A lower bound worked in full for FCS⁺, (4e, 4o)

The model geometry is linear, with these bond lengths in Å: C–F 1.21; C–S 1.49. H is the Coulomb Hamiltonian of 4 electrons in the 4 natural orbitals of a ¹A₁ CASSCF/cc-pVDZ solution, with 13 inner orbitals (9 a₁, 2 b₁, 2 b₂) kept full.

Orbitals (C2v labels; main atomic weights):
1 (b₁), 2 (b₂): π(C–S); S 3p 63%, C 2p 34%
3 (b₁), 4 (b₂): π*(C–S); C 2p 56%, S 3p 36%

With E_pq = Σ_σ a†_pσ a_qσ, and leaving out the constant energy of the nuclei and inner orbitals, H = Σ h_pq E_pq + ½ Σ (pq|rs)(E_pq E_rs − δ_qr E_ps). The integrals below, rounded to whole millihartrees (mEh), define this finite model, whose lower bounds say nothing about the continuum. Those not related to them by permutation symmetry are zero.
h₁₁ = −2010, h₂₂ = −2010, h₃₃ = −1690, h₄₄ = −1690, h₁₃ = −7, h₂₄ = 7
(11|11) = 449, (22|22) = 449, (33|33) = 485, (44|44) = 485, (11|22) = 410, (11|33) = 439, (11|44) = 407, (22|33) = 407, (22|44) = 439, (33|44) = 446
(12|12) = 20, (13|13) = 126, (14|14) = 13, (23|23) = 13, (24|24) = 126, (34|34) = 20
(11|13) = 3, (11|24) = 1, (12|14) = −2, (12|23) = 2, (12|34) = −16, (13|22) = −1, (13|24) = −101, (13|33) = −53, (13|44) = −47, (14|23) = −13, (14|34) = −3, (22|24) = −3, (23|34) = 3, (24|33) = 47, (24|44) = 53

Enclose its lowest singlet energy E by a trial state and a certificate short enough to check.

Energy bounds are rounded outwards (lower ones down, upper ones up), and floors on eigenvalues and the certificate's constant are rounded down. Gaps come from the printed energies.

The determinant Φ with occupations |2200⟩ has E₀ = 2h₁₁ + 2h₂₂ + (11|11) + (22|22) + 4(11|22) − 2(12|12) = −5542. These orthogonal functions have its spin:
E₃₁E₄₂Φ, with squared norm 4 and coupling to Φ 4(13|24) − 2(14|23) = −378
E₃₁²Φ/2, with coupling to Φ (13|13) = 126, lies −2h₁₁ + 2h₃₃ − (11|11) + (33|33) − 4(11|22) + 4(22|33) + 2(12|12) − 2(23|23) = 678 above it
E₄₂²Φ/2, with coupling to Φ (24|24) = 126
E₃₁²E₄₂²Φ/4, with coupling to Φ 0
On Φ and these, H − E₀ has the lower triangle [0; −378, 3636; 126, −372, 678; 126, −372, 0, 678; 0, −378, 126, 126, 1496]. The coefficients 1, 0.07, −0.14, −0.14, 0.04 give E ≤ −5542 − 67.0492/1.0604 ≤ −5605.23. Full CI, which is numerically exact, gives E ≤ −5608.810, so the correlation energy E₀ − E is 66.810 mEh.

On 4 electrons, H is a sum over pairs of K = (h + h′)/3 + v, where h and h′ act on the pair's two electrons and v is their repulsion. A singlet has on average 3 singlet and 3 triplet pairs. Each costs at least K's lowest eigenvalue for its spin (the D condition). The normalized pair 11 has 2×(−2010)/3 + 449 = −891.0, and 12 has (−2010 − 2010)/3 + 410 ± 20. Here are K's blocks, as rounded lower triangles, each with a floor on its eigenvalues that was proved by exact elimination.
Singlet 11, 13, 22, 24, 33, 44: [−891.0; 0.9, −668.3; 20.0, 2.8, −891.0; −2.8, −29.0, −0.9, −668.3; 126.0, −78.3, 13.0, 4.2, −641.7; 13.0, −4.2, 126.0, 78.3, 20.0, −641.7] ≥ −957.2
Singlet 12, 14, 23, 34: [−910.0; 1.3, −813.3; −1.3, −117.0, −813.3; −114.0, −52.3, 52.3, −660.7] ≥ −956.9
Triplet 12, 14, 23, 34: [−950.0; 5.3, −839.3; 5.3, 85.0, −839.3; −88.0, −46.3, −46.3, −700.7] ≥ −978.7
Triplet 13, 24: [−920.3; −3.0, −920.3] ≥ −923.4
So E ≥ −3×957.2 − 3×978.7 = −5807.7, a gap of 298% of the correlation energy.

Holes give the Q condition. The full shell has the Fock elements F₁₁ = −2010 + 449 + 2×410 − 20 + 2×439 − 126 + 2×407 − 13 = 792, F₂₂ = −2010 + 449 + 2×410 − 20 + 2×407 − 13 + 2×439 − 126 = 792, F₃₃ = −1690 + 485 + 2×439 − 126 + 2×407 − 13 + 2×446 − 20 = 1220, F₄₄ = −1690 + 485 + 2×407 − 13 + 2×439 − 126 + 2×446 − 20 = 1220, F₁₃ = −152 and F₂₄ = 152, and the energy tr(h + F) = −3376. Its 4 holes have −F for h and the same repulsion, and form 3 singlet and 3 triplet pairs.
Singlet 11, 13, 22, 24, 33, 44: [−79.0; 75.9, −105.7; 20.0, 2.8, −79.0; −2.8, −29.0, −75.9, −105.7; 126.0, −3.3, 13.0, 4.2, −328.3; 13.0, −4.2, 126.0, 3.3, 20.0, −328.3] ≥ −394.6
Singlet 12, 14, 23, 34: [−98.0; −51.7, −250.7; 51.7, −117.0, −250.7; −114.0, 0.7, −0.7, −347.3] ≥ −394.3
Triplet 12, 14, 23, 34: [−138.0; −47.7, −276.7; −47.7, 85.0, −276.7; −88.0, 6.7, 6.7, −387.3] ≥ −415.9
Triplet 13, 24: [−357.7; −3.0, −357.7] ≥ −360.7
So E ≥ −3376 − 3×394.6 − 3×415.9 = −5807.5, a gap of 297%.

Subtracting squares first does better. Let γ_pq = ⟨E_pq⟩ and Γ_pq,rs = Σ_στ ⟨a†_pσ a†_qτ a_sτ a_rσ⟩ = Γ_qp,sr = Γ_rs,pq in a real state, so that ⟨H⟩ = Σ h_pq γ_pq + ½ Σ (pr|qs) Γ_pq,rs. ‖B‖² is ⟨B†B⟩ summed over any spin components, and P†_pq = a†_p↑a†_q↓ + a†_q↑a†_p↓ (one term if p = q).
s₁ = ‖E₁₃ − 0.56E₂₄ + 0.29E₃₁ − 0.28E₄₂‖² = 0.0841γ₁₁ + 0.0784γ₂₂ + γ₃₃ + 0.3136γ₄₄ + 1.0841Γ₁₃,₃₁ + 0.392Γ₂₄,₄₂ + 0.58Γ₁₁,₃₃ − 0.8848Γ₁₂,₃₄ − 1.2824Γ₁₄,₃₂ + 0.3136Γ₂₂,₄₄
s₂ = ‖P†₁₂ + 0.59P†₂₃ − 0.3P†₁₄ − 0.07P†₃₄‖² = 2.886 − 1.09γ₁₁ − 1.3481γ₂₂ − 0.353γ₃₃ − 0.0949γ₄₄ − 1.222γ₁₃ + 0.6826γ₂₄ + Γ₁₂,₁₂ + Γ₁₂,₂₁ + 0.09Γ₁₄,₁₄ + 0.09Γ₁₄,₄₁ + 0.3481Γ₂₃,₂₃ + 0.3481Γ₂₃,₃₂ + 0.0049Γ₃₄,₃₄ + 0.0049Γ₃₄,₄₃ − 0.6Γ₁₂,₁₄ + 1.18Γ₁₂,₂₃ + 1.18Γ₁₂,₃₂ − 0.14Γ₁₂,₃₄ − 0.6Γ₁₂,₄₁ − 0.14Γ₁₂,₄₃ − 0.354Γ₁₄,₂₃ − 0.354Γ₁₄,₃₂ + 0.042Γ₁₄,₃₄ + 0.042Γ₁₄,₄₃ − 0.0826Γ₂₃,₃₄ − 0.0826Γ₂₃,₄₃
s₃ = ‖P†₁₁ + 0.25P†₁₃ + 0.15P†₃₃‖² = 1.1475 − 1.0625γ₁₁ − 0.085γ₃₃ − 0.575γ₁₃ + 0.5Γ₁₁,₁₁ + 0.0625Γ₁₃,₁₃ + 0.0625Γ₁₃,₃₁ + 0.01125Γ₃₃,₃₃ + 0.5Γ₁₁,₁₃ + 0.15Γ₁₁,₃₃ + 0.075Γ₁₃,₃₃
s₄ = ‖P†₂₂ + 0.22P†₁₁ + 0.19P†₄₄ + 0.09P†₃₃‖² = 1.0926 − 0.0484γ₁₁ − γ₂₂ − 0.0081γ₃₃ − 0.0361γ₄₄ + 0.0242Γ₁₁,₁₁ + 0.5Γ₂₂,₂₂ + 0.00405Γ₃₃,₃₃ + 0.01805Γ₄₄,₄₄ + 0.22Γ₁₁,₂₂ + 0.0198Γ₁₁,₃₃ + 0.0418Γ₁₁,₄₄ + 0.09Γ₂₂,₃₃ + 0.19Γ₂₂,₄₄ + 0.0171Γ₃₃,₄₄
s₅ = ‖E₂₄ + 0.42E₃₃ + 0.18E₄₂ − 0.16E₃₁‖² = 0.0256γ₁₁ + 0.0324γ₂₂ + 0.1764γ₃₃ + γ₄₄ − 0.1344γ₁₃ + 0.0256Γ₁₃,₃₁ + 1.0324Γ₂₄,₄₂ + 0.1764Γ₃₃,₃₃ − 0.32Γ₁₂,₃₄ − 0.1344Γ₁₃,₃₃ − 0.0576Γ₁₄,₃₂ + 0.36Γ₂₂,₄₄ + 0.9912Γ₂₃,₄₃
s₆ = ‖E₂₃ − 0.5E₂₁ − 0.23E₁₄‖² = 0.25γ₁₁ + γ₃₃ + 0.0529γ₄₄ − γ₁₃ + 0.25Γ₁₂,₂₁ + 0.0529Γ₁₄,₄₁ + Γ₂₃,₃₂ + 0.23Γ₁₁,₂₄ − Γ₁₂,₂₃ − 0.46Γ₁₃,₄₂
s₇ = ‖P†₁₄ + 0.28P†₁₂ − 0.14P†₃₄ + 0.01P†₂₃‖² = 2.1962 − 1.0784γ₁₁ − 0.0785γ₂₂ − 0.0197γ₃₃ − 1.0196γ₄₄ + 0.2744γ₁₃ − 0.5572γ₂₄ + 0.0784Γ₁₂,₁₂ + 0.0784Γ₁₂,₂₁ + Γ₁₄,₁₄ + Γ₁₄,₄₁ + 0.0001Γ₂₃,₂₃ + 0.0001Γ₂₃,₃₂ + 0.0196Γ₃₄,₃₄ + 0.0196Γ₃₄,₄₃ + 0.56Γ₁₂,₁₄ + 0.0056Γ₁₂,₂₃ + 0.0056Γ₁₂,₃₂ − 0.0784Γ₁₂,₃₄ + 0.56Γ₁₂,₄₁ − 0.0784Γ₁₂,₄₃ + 0.02Γ₁₄,₂₃ + 0.02Γ₁₄,₃₂ − 0.28Γ₁₄,₃₄ − 0.28Γ₁₄,₄₃ − 0.0028Γ₂₃,₃₄ − 0.0028Γ₂₃,₄₃
s₈ = ‖P†₂₂ − 0.56P†₂₄‖² = 1.6272 − 1.3136γ₂₂ − 0.3136γ₄₄ + 1.12γ₂₄ + 0.5Γ₂₂,₂₂ + 0.3136Γ₂₄,₂₄ + 0.3136Γ₂₄,₄₂ − 1.12Γ₂₂,₂₄
s₉ = ‖E₁₄ − 0.3E₂₁ + 0.08E₂₃‖² = 0.09γ₁₁ + 0.0064γ₃₃ + γ₄₄ − 0.048γ₁₃ + 0.09Γ₁₂,₂₁ + Γ₁₄,₄₁ + 0.0064Γ₂₃,₃₂ − 0.6Γ₁₁,₂₄ − 0.048Γ₁₂,₂₃ + 0.16Γ₁₃,₄₂
s₁₀ = ‖P†₁₁ − 0.24P†₂₂ + 0.19P†₃₃‖² = 1.0937 − γ₁₁ − 0.0576γ₂₂ − 0.0361γ₃₃ + 0.5Γ₁₁,₁₁ + 0.0288Γ₂₂,₂₂ + 0.01805Γ₃₃,₃₃ − 0.24Γ₁₁,₂₂ + 0.19Γ₁₁,₃₃ − 0.0456Γ₂₂,₃₃

In ⟨H⟩ − 158s₁ − 40s₂ − 117.1s₃ − 87s₄ − 109s₅ − 42.4s₆ − 32s₇ − 15.8s₈ − 23.4s₉ − 7s₁₀, these coefficients change:
constant: −2.886×40 − 1.1475×117.1 − 1.0926×87 − 2.1962×32 − 1.6272×15.8 − 1.0937×7 ≥ −448.52
γ₁₁: −2010 − 0.0841×158 + 1.09×40 + 1.0625×117.1 + 0.0484×87 − 0.0256×109 − 0.25×42.4 + 1.0784×32 − 0.09×23.4 + 7 ≈ −1825.05
γ₂₂: −2010 − 0.0784×158 + 1.3481×40 + 87 − 0.0324×109 + 0.0785×32 + 1.3136×15.8 + 0.0576×7 ≈ −1861.32
γ₃₃: −1690 − 158 + 0.353×40 + 0.085×117.1 + 0.0081×87 − 0.1764×109 − 42.4 + 0.0197×32 − 0.0064×23.4 + 0.0361×7 ≈ −1884.12
γ₄₄: −1690 − 0.3136×158 + 0.0949×40 + 0.0361×87 − 109 − 0.0529×42.4 + 1.0196×32 + 0.3136×15.8 − 23.4 ≈ −1829.67
γ₁₃: −14 + 1.222×40 + 0.575×117.1 + 0.1344×109 + 42.4 − 0.2744×32 + 0.048×23.4 ≈ 151.6
γ₂₄: 14 − 0.6826×40 + 0.5572×32 − 1.12×15.8 ≈ −13.17
Γ₁₁,₁₁: 224.5 − 0.5×117.1 − 0.0242×87 − 0.5×7 ≈ 160.34
Γ₁₂,₁₂: 410 − 40 − 0.0784×32 ≈ 367.49
Γ₁₂,₂₁: 20 − 40 − 0.25×42.4 − 0.0784×32 − 0.09×23.4 ≈ −35.21
Γ₁₃,₁₃: 439 − 0.0625×117.1 ≈ 431.68
Γ₁₃,₃₁: 126 − 1.0841×158 − 0.0625×117.1 − 0.0256×109 ≈ −55.4
Γ₁₄,₁₄: 407 − 0.09×40 − 32 = 371.4
Γ₁₄,₄₁: 13 − 0.09×40 − 0.0529×42.4 − 32 − 23.4 ≈ −48.24
Γ₂₂,₂₂: 224.5 − 0.5×87 − 0.5×15.8 − 0.0288×7 ≈ 172.9
Γ₂₃,₂₃: 407 − 0.3481×40 − 0.0001×32 ≈ 393.07
Γ₂₃,₃₂: 13 − 0.3481×40 − 42.4 − 0.0001×32 − 0.0064×23.4 ≈ −43.48
Γ₂₄,₂₄: 439 − 0.3136×15.8 ≈ 434.05
Γ₂₄,₄₂: 126 − 0.392×158 − 1.0324×109 − 0.3136×15.8 ≈ −53.42
Γ₃₃,₃₃: 242.5 − 0.01125×117.1 − 0.00405×87 − 0.1764×109 − 0.01805×7 ≈ 221.48
Γ₃₄,₃₄: 446 − 0.0049×40 − 0.0196×32 ≈ 445.18
Γ₃₄,₄₃: 20 − 0.0049×40 − 0.0196×32 ≈ 19.18
Γ₄₄,₄₄: 242.5 − 0.01805×87 ≈ 240.93
Γ₁₁,₁₃: 6 − 0.5×117.1 = −52.55
Γ₁₁,₂₂: 20 − 0.22×87 + 0.24×7 = 2.54
Γ₁₁,₂₄: −4 − 0.23×42.4 + 0.6×23.4 ≈ 0.29
Γ₁₁,₃₃: 126 − 0.58×158 − 0.15×117.1 − 0.0198×87 − 0.19×7 ≈ 13.74
Γ₁₁,₄₄: 13 − 0.0418×87 ≈ 9.36
Γ₁₂,₁₄: 2 + 0.6×40 − 0.56×32 = 8.08
Γ₁₂,₂₃: 4 − 1.18×40 + 42.4 − 0.0056×32 + 0.048×23.4 ≈ 0.14
Γ₁₂,₃₂: −2 − 1.18×40 − 0.0056×32 ≈ −49.38
Γ₁₂,₃₄: −202 + 0.8848×158 + 0.14×40 + 0.32×109 + 0.0784×32 ≈ −19.21
Γ₁₂,₄₁: −4 + 0.6×40 − 0.56×32 = 2.08
Γ₁₂,₄₃: −26 + 0.14×40 + 0.0784×32 ≈ −17.89
Γ₁₃,₃₃: −106 − 0.075×117.1 + 0.1344×109 ≈ −100.13
Γ₁₃,₄₂: −26 + 0.46×42.4 − 0.16×23.4 = −10.24
Γ₁₄,₂₃: −32 + 0.354×40 − 0.02×32 = −18.48
Γ₁₄,₃₂: −202 + 1.2824×158 + 0.354×40 + 0.0576×109 − 0.02×32 ≈ 20.42
Γ₁₄,₃₄: −94 − 0.042×40 + 0.28×32 = −86.72
Γ₁₄,₄₃: −6 − 0.042×40 + 0.28×32 = 1.28
Γ₂₂,₂₄: −6 + 1.12×15.8 ≈ 11.7
Γ₂₂,₃₃: 13 − 0.09×87 + 0.0456×7 ≈ 5.49
Γ₂₂,₄₄: 126 − 0.3136×158 − 0.19×87 − 0.36×109 ≈ 20.68
Γ₂₃,₃₄: 6 + 0.0826×40 + 0.0028×32 ≈ 9.39
Γ₂₃,₄₃: 94 + 0.0826×40 − 0.9912×109 + 0.0028×32 ≈ −10.65
Γ₃₃,₄₄: 20 − 0.0171×87 ≈ 18.51
Sharing each, unrounded, among its equal moments gives new integrals, and a new K.
Singlet 11, 13, 22, 24, 33, 44: [−896.01; −1.42, −860.10; 2.54, 2.83, −895.09; 0.20, −21.12, 5.17, −849.71; 13.74, −35.07, 5.49, 4.24, −813.12; 9.36, −4.24, 20.68, 71.85, 18.51, −737.92] ≥ −899.37
Singlet 12, 14, 23, 34: [−896.51; 2.89, −895.08; 0.65, 0.97, −898.88; −18.55, −17.45, −2.82, −773.58] ≥ −899.38
Triplet 12, 14, 23, 34: [−826.08; 0.81, −798.60; −0.51, −19.45, −811.93; −0.66, −18.73, 12.22, −811.93] ≥ −826.23
Triplet 13, 24: [−749.31; −10.88, −742.86] ≥ −757.44
So E ≥ −448.52 − 3×899.38 − 3×826.23 = −5625.35, a gap of 25%, and with the short trial state −5625.35 ≤ E ≤ −5605.23.

What each square buys, with the weights optimized afresh each time:
square | E ≥ with those up to it | E ≥ with all but it
s₁ | −5690.3 | −5782.5
s₂ | −5686.4 | −5679.8
s₃ | −5671.6 | −5661.2
s₄ | −5665.5 | −5659.6
s₅ | −5652.1 | −5651.4
s₆ | −5637.4 | −5648.8
s₇ | −5630.8 | −5637.4
s₈ | −5627.9 | −5629.7
s₉ | −5625.1 | −5627.6
s₁₀ | −5624.2 | −5625.1

A semidefinite program over all squares of aa, a†a† and a†a (DQG) certifies −5611.34 (a gap of 3.8%, in 0.03 s). Adding T1 and T2′, the sums of two squares of cubic operators whose three-electron terms cancel, gives −5609.615 (a gap of 1.2%, in 0.08 s).